Moment hierarchy for the spin-1 Heisenberg model on the J₁–J₂–J₃ honeycomb lattice, J = (1, −0.3, 0.5)

Spins 1 sit on the infinite J₁–J₂–J₃ honeycomb lattice. Its 2D cell has two sites (A1, A2), and A2(−1,0) is A2 shifted by (−1,0) cells. Each cell's twelve bonds form three symmetry classes:
class 1, J₁ = 1: A1–A2, A1–A2(−1,0), A1–A2(0,−1) (first neighbours, making a connected net)
class 2, J₂ = −0.3: A1–A1(1,0), A1–A1(0,1), A1–A1(1,−1), A2–A2(1,0), A2–A2(0,1), A2–A2(1,−1) (second neighbours, making separate nets)
class 3, J₃ = 0.5: A1–A2(1,−1), A1–A2(−1,1), A1–A2(−1,−1) (third neighbours, making separate nets)
H = Σ J Sᵢ·Sⱼ counts each bond once, with ħ = 1. Bound the ground-state energy per site, e.

Bounds and proved ranges are rounded outwards (lower ends down, upper ends up), and a tiny safety margin can shift even round values. Gaps and percentages come from the printed numbers.

Let c₁, c₂, c₃ be the means of ⟨S·S⟩ over each class. Then e = 1.5 c₁ − 0.9 c₂ + 0.75 c₃. Adding angular momenta shows −c₂ ≥ −1 on a bond, 3c₁ + c₃ ≥ −5 on a four-arm star (A1, A2, A2(−1,0), A2(0,−1), A2(1,−1)) and 3c₁ + 3c₃ ≥ −7 on a six-arm star (A1, A2, A2(−1,0), A2(0,−1), A2(1,−1), A2(−1,1), A2(−1,−1)). Multiplying by 0.9, 0.375 and 0.125 and summing gives e ≥ −3.6500.

Any state bounds e from above. These repeat a unit along the given cell vectors, perhaps with commuting or disjoint gates on top, so that interval arithmetic can evaluate them on the infinite lattice.
optimized unit | repeated by | e ≤
two unentangled spins | (1,0) (0,1) | −3.15 + 10⁻⁶
two spins with 12 commuting gates exp(−iθSᶻSᶻ), one a bond, in local axes | (1,0) (0,1) | −3.3342
one 10-site cluster | (2,−3) (1,1) | −3.2753
one 10-site cluster joined by two 3-site and two 2-site gates | (2,−3) (1,1) | −3.3212

The matrix ⟨P†Q⟩ over any list of operators is positive semidefinite in every state. A ground state averaged over symmetries keeps its energy, so entries can be equated under translations and 12 point operations, and many vanish or coincide by spin symmetries and time reversal. Optimizing over the remaining entries, or moments, is a semidefinite program, whose dual certificate is verified in interval arithmetic. The list is centred on A1, with 1 included, and reach is the sum of an operator's sites' distances from the centre, in bonds. For example, with A1, A2, A1(1,0) as sites 0 to 2, the matrix's real part, summed over components, includes
P \ Q | S₀ | S₁ | S₂ | iS₀×S₁ | iS₀×S₂
S₀ | 2 | c₁ | c₂ | −c₁ | −c₂
S₁ | c₁ | 2 | c₁ | c₁ | 0
S₂ | c₂ | c₁ | 2 | 0 | c₂
iS₀×S₁ | −c₁ | c₁ | 0 | 4 − c₁ − ⟨(S₀·S₁)²⟩ | 2c₁ − Re⟨(S₀·S₁)(S₀·S₂)⟩
iS₀×S₂ | −c₂ | 0 | c₂ | 2c₁ − Re⟨(S₀·S₁)(S₀·S₂)⟩ | 4 − c₂ − ⟨(S₀·S₂)²⟩

rung | operators added (how many) | moments | e ≥ | relative gap to −3.3342 | uncertified c₁, c₂, c₃ | seconds
1 | Sᵢ to reach 1 (13) | 7 | −6.3001 | 89% | −2.00, 2.00, −2.00 | <0.1
2 | Sᵢ to reach 3 (73) | 39 | −6.3001 | 89% | −2.00, 2.00, −2.00 | <0.1
3 | Sᵢ·Sⱼ on bonds to reach 2 (45) | 116 | −6.3001 | 89% | −2.00, 2.00, −2.00 | <0.1
4 | Sᵢ×Sⱼ on bonds to reach 3 (111) | 456 | −3.4281 | 2.8% | −1.18, 0.96, −1.05 | 0.5
5 | rank-2 SᵢSⱼ on bonds to reach 2 (45) | 456 | −3.4281 | 2.8% | −1.18, 0.96, −1.05 | 0.5
6 | products of spins two steps apart to reach 2 (171) | 1323 | −3.4025 | 2.0% | −1.17, 0.96, −1.04 | 3
7 | Sᵢ to reach 6 (253); Sᵢ·Sⱼ on bonds to reach 6 (357); Sᵢ×Sⱼ on bonds to reach 4 (165); rank-2 SᵢSⱼ on bonds to reach 6 (357) | 5115 | −3.3928 | 1.8% | −1.16, 0.96, −1.04 | 120
Rank 2 is the symmetric traceless part of the tensor product, and pairs two steps apart get all three products. Three-spin products live on connected triples, as Sᵢ(Sⱼ·Sₖ) and Sᵢ·(Sⱼ×Sₖ). The levels of a bond require −c₂ ≥ −1, but rungs 1, 2 and 3 have −2.00, −2.00 and −2.00. Rung 4 has −0.96.

Starting from rung 6's −3.4025, each group of operators is either dropped or extended by one shell, and the extensions' gains were used to choose rung 7:
operators | e ≥ if dropped | next reach (how many) | moments | e ≥ if extended
Sᵢ | −4.3371 | 4 (121) | 1348 | −3.3972
Sᵢ·Sⱼ on bonds | −3.7771 | 3 (111) | 1584 | −3.4024
Sᵢ×Sⱼ on bonds | −3.9132 | 4 (165) | 1831 | −3.4021
rank-2 SᵢSⱼ on bonds | −3.4025 | 3 (111) | 1584 | −3.4025
products of spins two steps apart | −3.4281 | 3 (495) | 2581 | −3.4021
three-spin products | absent | 2 (264) | 2754 | −3.3987
Dropping Sᵢ costs most, 0.9346 or 1368% of that rung's gap. Of the extensions that were run, that of Sᵢ gains most, 0.0053 or 7.8% of that rung's gap.

Rung 7 raises the −3.6500 worked out above to −3.3928, with a separate certificate that isn't printed. So −3.3928 ≤ e ≤ −3.3342, which is 0.1842 to 0.2428 below the unentangled state's −3.15. Quantum Monte Carlo on 968 sites at temperature 1/20 gives an uncertified −3.3731 ± 0.0008, 34% of the way from the lower bound to the upper. Minimizing and maximizing a mean under rung 6 and e ≤ −3.3342 bounds it too.
symmetry-averaged mean | rung 7, uncertified | best trial state | proved range
c₁ | −1.165 | −1.129 | −1.225 to −1.072
c₂ | 0.962 | 0.967 | 0.891 to 0.996
c₃ | −1.040 | −1.028 | −1.143 to −0.905
S·S on A1–A2(1,0) (2 steps) | −0.940 | not run | −1.045 to −0.790
S·S on A1–A1(1,1) (2 steps) | 0.920 | not run | 0.778 to 0.991
S·S on A1–A2(1,1) (3 steps) | −0.918 | not run | −1.098 to −0.657
S·S on A1–A2(2,0) (3 steps) | −0.915 | not run | not run
S·S on A1–A2(2,1) (4 steps) | −0.909 | not run | not run

At other values of J₃, rung 6 and a state with commuting gates, its repeating unit and angles chosen afresh for each row, give these bounds, beside the rung's uncertified means:
J₃ | e ≥ | e ≤ | relative gap | c₁ | c₂ | c₃ | S·S on A1–A2(1,0)
−0.1 | −2.5194 | −2.4574 | 2.5% | −1.22 | 0.91 | −0.89 | −0.88
0.1 | −2.7985 | −2.7370 | 2.2% | −1.21 | 0.94 | −0.96 | −0.92
0.3 | −3.0943 | −3.0303 | 2.1% | −1.19 | 0.95 | −1.01 | −0.93
0.7 | −3.7199 | −3.6463 | 2.0% | −1.15 | 0.97 | −1.07 | −0.95
0.9 | −4.0446 | −3.9649 | 2.0% | −1.13 | 0.97 | −1.09 | −0.95
1.3 | −4.7102 | −4.6164 | 2.0% | −1.10 | 0.96 | −1.12 | −0.95